Temple's bound for H₈⁷⁺ as a piece of the diamond lattice

Nuclei 1–8, each of charge 1, are fixed at (0,1,4), (1,0,1), (1,2,3), (2,1,2), (3,2,1), (4,1,0), (4,3,2) and (5,4,1), in units of 2/√3. An electron in ℝ³, at distances r₁, …, r₈ from them, has H = −½Δ − 1/r₁ − … − 1/r₈ in atomic units. We enclose its ground energy E from a trial function's mean ⟨H⟩ and variance σ².

Bounds are rounded outwards (lower ones down, upper ones up), and gaps come from the printed numbers. Each basis's ⟨H⟩ and Eckart's numerator are rounded up, and ρ and Eckart's denominator down.

The point group C₂ makes the sites within {1,8}, {2,6}, {3,7} and {4,5} equivalent. The distances, which the sums use unrounded, are
site | to 1 | to 2 | to 3 | to 4 | to 5 | to 6 | to 7 | to 8 | others' charge/distance, summed | ⟨H⟩ in its 1s orbital
1 | 0 | 3.83 | 2 | 3.27 | 5.03 | 6.53 | 5.66 | 7.57 | 1.73 | −2.20
2 | 3.83 | 0 | 3.27 | 2 | 3.27 | 3.83 | 5.03 | 6.53 | 1.99 | −2.45
3 | 2 | 3.27 | 0 | 2 | 3.27 | 5.03 | 3.83 | 5.66 | 2.25 | −2.69
4 | 3.27 | 2 | 2 | 0 | 2 | 3.27 | 3.27 | 5.03 | 2.62 | −3.03

The ground state has no node, so the group leaves it unchanged, and all trial functions below are invariant too. If ρ is at most the next level of that symmetry, then ⟨(H−E)(H−ρ)⟩ ≥ 0, so E ≥ ⟨H⟩ − σ²/(ρ − ⟨H⟩) once ⟨H⟩ < ρ. Birman–Schwinger with N Sturmian shells on each of the 8 sites and a bounded tail certifies these floors under the first three such levels:
N | lowest | second | third | time
2 | −5.61 | −5.58 | −5.55 | 30 ms
4 | −3.53 | −3.19 | −3.02 | 50 ms
6 | −3.29 | −2.75 | −2.53 | 0.2 s
8 | −3.25 | −2.67 | −2.43 | 1.2 s
9 | −3.241 | −2.650 | −2.413 | 2.2 s
So take ρ = −2.65.

As a first trial function u, add up
−e^(−0.12rᵢ²) + 2e^(−rᵢ²) for i = 2,6;
3e^(−rᵢ²) for i = 3,7;
2e^(−0.12rᵢ²) + 10e^(−rᵢ²) for i = 4,5.
With T = −½Δ and V = T − H, normalized u has ⟨T⟩ = 0.590, ⟨V⟩ = 3.723, ‖Tu‖² = 1.087, 2⟨Tu,Vu⟩ = 5.712 and ⟨V²⟩ = 15.067. So ⟨H⟩ is in [−3.133, −3.132] and σ² = ‖Hu‖² − ⟨H⟩² ≈ 1.087 − 5.712 + 15.067 − 9.814, from unrounded integrals, is at most 0.629, which gives E ≥ −3.133 − 0.629/0.482 ≥ −4.44.

Now give each site Gaussians with exponents 0.025×2.5ʲ, j = 0–31 for s, 1–10 for p, 1–6 for d and 2–4 for f, and keep their combinations of that symmetry; the interval integrals take 26 s. Temple uses the Ritz vector, and Lehmann's bound is Temple's maximized over the basis, which grows in j or in angular momentum, whichever gives the smaller σ². The split is the percentage of σ² within 0.12 of a site, from 0.12 to 1.2, and beyond 1.2 (uncertified).
basis | size | ⟨H⟩ | σ² ≤ | split | Temple | Lehmann | its gap/(−E)
s, j≤3 | 16 | −3.149 | 0.482 | 37/52/11 | −4.12 | −4.04 | 28%
s, j≤6 | 28 | −3.212 | 0.305 | 78/18/4 | −3.76 | −3.68 | 14%
s, j≤10 | 44 | −3.213 | 0.0872 | 61/26/13 | −3.37 | −3.37 | 4.9%
s, j≤15 | 64 | −3.2138 | 0.0391 | 15/56/29 | −3.284 | −3.282 | 2.1%
sp, j≤15 | 184 | −3.2287 | 0.00823 | 69/21/10 | −3.243 | −3.242 | 0.41%
sp, j≤20 | 204 | −3.22874 | 0.00319 | 21/54/25 | −3.2343 | −3.2336 | 0.15%
spd, j≤20 | 324 | −3.22923 | 0.000841 | 68/19/13 | −3.2307 | −3.2307 | 0.046%
spd, j≤25 | 344 | −3.229231 | 0.000351 | 22/47/31 | −3.22984 | −3.22975 | 0.016%
spdf, j≤25 | 428 | −3.229261 | 0.000101 | 60/27/13 | −3.22944 | −3.22943 | 0.0052%
spdf, j≤31 | 452 | −3.2292617 | 4.69×10⁻⁵ | 16/57/27 | −3.229343 | −3.229331 | 0.0021%
In the last row Temple's bound is 4.69×10⁻⁵/0.579 ≈ 8.1×10⁻⁵ under ⟨H⟩, and beats the Sturmian floor −3.241.

Raising the top exponent from 6.1 to 238 divides σ² by 3.5 and lifts Temple's bound by 0.39, while the unrounded ⟨H⟩ moves by 0.002. A missing cusp costs variance in proportion to (charge × ψ)² at the site. The best ψ has |ψ| = 0.025 at {1,8}, |ψ| = 0.10 at {2,6}, |ψ| = 0.15 at {3,7} and |ψ| = 0.45 at {4,5}, which, counting every site, predicts shares of <1%, 4%, 10% and 86%; within 0.12 of the sites, the row s, j≤6 has <1%, 4%, 10% and 85%.

Leaving out some of the 452 functions moves the two unrounded bounds as follows:
left out | ⟨H⟩ rises by | Lehmann falls by
j>10 | 8.3×10⁻⁶ | 0.086
exponents up to 0.0625 | 9.2×10⁻⁸ | 9.7×10⁻⁷
p | 0.00060 | 0.0077
d | 0.00018 | 0.0017
f | 3.0×10⁻⁵ | 0.00032
those on {1,8} | 0.00014 | 0.00046
those on {2,6} | 0.0020 | 0.0055
those on {3,7} | 0.0046 | 0.0048
those on {4,5} | 0.052 | 0.22

The second level's floor from N = 2, −5.58, is under E itself and can't serve as ρ. With ρ = −3.19 from N = 4, Temple's last gap would be 0.0012 in place of 8.1×10⁻⁵. Ignoring symmetry, ρ couldn't exceed the first excited level, about −2.898 (uncertified), which would widen the gap at least 1.7-fold. Lehmann's method with two levels under ρ = −2.42 gives E ≥ −3.229312. Its floor for the second level of this symmetry, with the second Ritz value, puts that level in [−2.62877, −2.62858], which is [0.60049, 0.60074] above E. By Eckart's inequality, at most (⟨H⟩ − E)/(ρ − E) ≤ 5.1×10⁻⁵/0.579 ≤ 8.9×10⁻⁵ of the last Ritz vector's squared norm lies outside the true state. Altogether −3.229312 ≤ E ≤ −3.2292617.